Seven quantum particles joined as a tree with three leaves: bounds from springs

Seven distinguishable particles of mass 1, except that number 7 has mass 4, move in the three-dimensional continuum at zero total momentum. They are bonded along 12, 14, 15, 23, 47, 56, and H = Σpᵢ²/2mᵢ + Σ_bonds v(r), with ħ = 1. Bound the ground-state energy E for v = −1/r and v = r.

Bounds are rounded outwards (lower ones down, upper ones up), and the constants in their formulas in the safe direction. Percentages come from the printed numbers.

If the kinetic energy is at least Σap², with each p conjugate to its bond, then E is at least the sum of the lowest levels e(a) of ap² + v. The naive split divides each particle's 1/2m equally among its bonds. Any springs kr²/2 on the bonds give a split that wastes nothing: if their ground state has ⟨r²⟩ = (3/2)D on a bond, then a = kD²/2 and p = Σₗ⟨rₗ·r⟩pₗ/⟨r²⟩ (optimized Hall–Post). In the tables D, a and e are rounded down in turn, and sums count each bond of a row. For k = 1 the normal modes' z = ω² solve (z² − 3z + 1)(4z⁴ − 33z³ + 83z² − 69z + 10) = 0, and are 0.1819, 0.3820, 1.335, 2.347, 2.618, 4.386, so Σω = ΣD ≈ 7.444.
bonds | naive a | D | a
12, 15 | 1/6 + 1/4 = 5/12 | 1.252146 | 0.783934
14 | 1/6 + 1/4 = 5/12 | 1.222692 | 0.747487
23, 56 | 1/4 + 1/2 = 3/4 | 1.354658 | 0.917549
47 | 1/4 + 1/8 = 3/8 | 1.007979 | 0.508010

For v = −1/r, scaling gives e(a) = −0.25/a. The best springs obey k ∝ 1/D^(3/2), solved by iteration (0.06 s) and rounded.
bond | naive e | e at k = 1 | tuned k | D | a | e
12 (×2) | −0.6000 | −0.3190 | 0.35 | 2.1207 | 0.7870 | −0.3177
14 | −0.6000 | −0.3345 | 0.46 | 1.7631 | 0.7149 | −0.3497
23 (×2) | −0.3334 | −0.2725 | 0.23 | 2.7887 | 0.8943 | −0.2796
47 | −0.6667 | −0.4922 | 1 | 1.0502 | 0.5514 | −0.4534
Summing over bonds gives E ≥ −3.1335 (naive), −2.0097 (k = 1) and −1.9977 (tuned k). Parabolas α + 0.0654 kr²/2 that touch v lie above it, so envelope theory gives Σα + (3/2)Σω ≤ −2.6632 + 6.9430 × √0.0654, and E ≤ −0.8876. A Gaussian with variances sD has ⟨H⟩ ≤ 1.7358/s − 3.4308/√s, so E ≤ −1.6952 at s = 1.02. Write it as exp(−ρ²/4s). Any function of this hyperradius ρ sees at most −0.38574∇² − 13.939/ρ in 18 dimensions, the operator that reproduces those terms, so E ≤ −1.7428. On a tree, a product of two-body ground states has no cross terms, so E ≤ 5 e(1) + e(5/8) ≤ −1.6500.
Thus −1.9977 ≤ E ≤ −1.7428. Relative to the best upper bound, the three splits fall short by 80%, 15% and 15%, and the envelope misses by 49%. Tuning the springs closes 4% of the gap left at k = 1.

For v = r, scaling gives e(a) ≥ 2.3381 a^(1/3). The best springs obey k ∝ 1/√D, solved by iteration (0.05 s) and rounded.
bond | naive e | e at k = 1 | tuned k | D | a | e
12 (×2) | 1.746 | 2.15587 | 0.87 | 1.343004 | 0.784591 | 2.15647
14 | 1.746 | 2.12192 | 0.89 | 1.290898 | 0.741555 | 2.11630
23 (×2) | 2.124 | 2.27198 | 0.83 | 1.484988 | 0.915153 | 2.27000
47 | 1.686 | 1.86560 | 1 | 1.015067 | 0.515180 | 1.87434
Summing over bonds gives E ≥ 11.172 (naive), 12.84322 (k = 1) and 12.84358 (tuned k). Parabolas α + 0.753 kr²/2 that touch v lie above it, so envelope theory gives Σα + (3/2)Σω ≤ 4.537 + 10.449 × √0.753, and E ≤ 13.605. A Gaussian with variances sD has ⟨H⟩ ≤ 2.61221/s + 11.0087 √s, so E ≤ 12.881 at s = 0.608. Functions of its hyperradius see at most −0.580492∇² + 2.63105 ρ in 18 dimensions, so E ≤ 12.873. On a tree, a product of two-body ground states has no cross terms, so E ≤ 5 e(1) + e(5/8) ≤ 13.690, as e(1) ≤ 2.33811.
Thus 12.84358 ≤ E ≤ 12.873. Relative to the best upper bound, the three splits fall short by 13%, 0.23% and 0.23%, and the envelope misses by 5.7%. Tuning the springs closes 1% of the gap left at k = 1.